Landau levels with both Rashba and Dresselhaus coupling

An electron in the continuum plane has H = ½π² + (σ_xπ_y − σ_yπ_x) + 0.8(σ_xπ_x − σ_yπ_y), with π = p + ½(−y, x) for a field B = 1, Pauli matrices σ and ħ = m = e = 1. With n the Landau index, the parity (−1)ⁿσ_z is conserved. Enclose E, the third Landau level of parity −1.

Bounds, including intermediate ones, are rounded outwards (lower ones down, upper ones up). Relative gaps and percentages come from the printed numbers.

The state (n, σ_z) has energy (n + ½). The Rashba term joins (n, ↑) to (n + 1, ↓), with the squared element 2·1·1²(n + 1) = 2(n + 1). The Dresselhaus term joins (n, ↓) to (n + 1, ↑), with 1.28(n + 1). The sector is a chain with energies aᵢ and bonds bᵢ from i to i + 1:
i | n, spin | aᵢ | bᵢ²
0 | 0, ↓ | 0.5 | 1.28
1 | 1, ↑ | 1.5 | 4
2 | 2, ↓ | 2.5 | 3.84
3 | 3, ↑ | 3.5 | 8
4 | 4, ↓ | 4.5 | 6.4
5 | 5, ↑ | 5.5 | 12
6 | 6, ↓ | 6.5 | 8.96
7 | 7, ↑ | 7.5 | 16
8 | 8, ↓ | 8.5 | 11.52
9 | 9, ↑ | 9.5 | 20
10 | 10, ↓ | 10.5 | 14.08
11 | 11, ↑ | 11.5 | 24
12 | 12, ↓ | 12.5 | 16.64
13 | 13, ↑ | 13.5 | 28

Cutting the chain gives upper bounds. For lower bounds, Cauchy–Schwarz trades each bond b of the tail for shifts −w and −b²/w of its two sites. If the tail then stays above ε, there are at most as many levels below ε as negative pivots dᵢ = aᵢ − ε − bᵢ²/dᵢ₊₁.

Keep 6 sites, with w alternating between 3.9 and 2.9 from b₅ on. Site 6 becomes 6.5 − 2.9 − 12/3.9 ≥ 0.52, and site 7 becomes 7.5 − 3.9 − 8.96/2.9 ≥ 0.51. Every two sites these rise by 0.97 and 1.1. At ε = 0.51:
  d₅ = 4.99 − 3.9 ≈ 1.09
  d₄ = 3.99 − 6.4/1.09 ≈ −1.882
  d₃ = 2.99 + 8/1.882 ≈ 7.24
  d₂ = 1.99 − 3.84/7.24 ≈ 1.46
  d₁ = 0.99 − 4/1.46 ≈ −1.75
  d₀ = −0.01 + 1.28/1.75 ≈ 0.72
With two negative pivots, E ≥ 0.51. The plain cut at ε = 1.37 has
  d₅ = 4.13
  d₄ = 3.13 − 6.4/4.13 ≈ 1.58
  d₃ = 2.13 − 8/1.58 ≈ −2.93
  d₂ = 1.13 + 3.84/2.93 ≈ 2.44
  d₁ = 0.13 − 4/2.44 ≈ −1.51
  d₀ = −0.87 + 1.28/1.51 ≈ −0.022
With three negative pivots, E ≤ 1.37.

Keep 12 sites, with w alternating between 2.5 and 1.7 from b₁₁ on. Site 12 becomes 12.5 − 1.7 − 24/2.5 ≥ 1.2000, and site 13 becomes 13.5 − 2.5 − 16.64/1.7 ≥ 1.2117. Every two sites these rise by 0.40 and 0.49. At ε = 0.8621:
  d₁₁ = 10.6379 − 2.5 ≈ 8.1379
  d₁₀ = 9.6379 − 14.08/8.1379 ≈ 7.9077239
  d₉ = 8.6379 − 20/7.9077239 ≈ 6.10872723
  d₈ = 7.6379 − 11.52/6.10872723 ≈ 5.75207345
  d₇ = 6.6379 − 16/5.75207345 ≈ 3.8562944
  d₆ = 5.6379 − 8.96/3.8562944 ≈ 3.3144259
  d₅ = 4.6379 − 12/3.3144259 ≈ 1.0173635
  d₄ = 3.6379 − 6.4/1.0173635 ≈ −2.6528702
  d₃ = 2.6379 + 8/2.6528702 ≈ 5.6535017
  d₂ = 1.6379 − 3.84/5.6535017 ≈ 0.9586749
  d₁ = 0.6379 − 4/0.9586749 ≈ −3.534526
  d₀ = −0.3621 + 1.28/3.534526 ≈ 0.000042
With two negative pivots, E ≥ 0.8621. The plain cut at ε = 0.8637 has
  d₁₁ = 10.6363
  d₁₀ = 9.6363 − 14.08/10.6363 ≈ 8.3125
  d₉ = 8.6363 − 20/8.3125 ≈ 6.2303
  d₈ = 7.6363 − 11.52/6.2303 ≈ 5.78727
  d₇ = 6.6363 − 16/5.78727 ≈ 3.871611
  d₆ = 5.6363 − 8.96/3.871611 ≈ 3.322018
  d₅ = 4.6363 − 12/3.322018 ≈ 1.024038
  d₄ = 3.6363 − 6.4/1.024038 ≈ −2.61347
  d₃ = 2.6363 + 8/2.61347 ≈ 5.6974
  d₂ = 1.6363 − 3.84/5.6974 ≈ 0.9623
  d₁ = 0.6363 − 4/0.9623 ≈ −3.5204
  d₀ = −0.3637 + 1.28/3.5204 ≈ −0.00010
With three negative pivots, E ≤ 0.8637.

In exact arithmetic, with gaps relative to the cyclotron energy 1:
sites | first w | lower | upper | relative gap | seconds
3 | 2.1 | −0.9 | 4.2 | 5.1 | 0.03
4 | 3.1 | −0.4 | 2.8 | 3.2 | 0.03
5 | 2.7 | −0.1 | 1.7 | 1.8 | 0.03
6 | 3.9 | 0.51 | 1.37 | 0.86 | 0.03
8 | 2.9 | 0.85 | 1.00 | 0.15 | 0.04
10 | 2.6 | 0.861 | 0.883 | 0.022 | 0.04
12 | 2.5 | 0.8621 | 0.8637 | 0.0016 | 0.04
15 | 1.6 | 0.8622057 | 0.8622142 | 8.5e-6 | 0.04
18 | 2.3 | 0.862206040 | 0.862206066 | 2.6e-8 | 0.04

The eigenstate's weights on sites 0 to 11 are about 0.3484, 0.0357, 0.1554, 0.0187, 0.0212, 0.1312, 0.1433, 0.0863, 0.0417, 0.0128, 0.0041 and 8.5e-4, with the rest further along (uncertified). The unrounded weights of all sites give ⟨σ_z⟩ ≈ −0.429. Second-order perturbation theory from site 2 gives 2.5 + 4/1 − 3.84/1 ≈ 2.660, which is above the best upper bound by 180% of 1.

The first three levels of each parity:
parity | level | lower | upper
+1 | 1 | −1.13851 | −1.13850
+1 | 2 | −0.17875 | −0.17874
+1 | 3 | 0.85849 | 0.85850
−1 | 1 | −1.11066 | −1.11065
−1 | 2 | −0.08124 | −0.08123
−1 | 3 | 0.86220 | 0.86221
The ground level has parity +1, and the first gap lies between 0.02784 and 0.02786.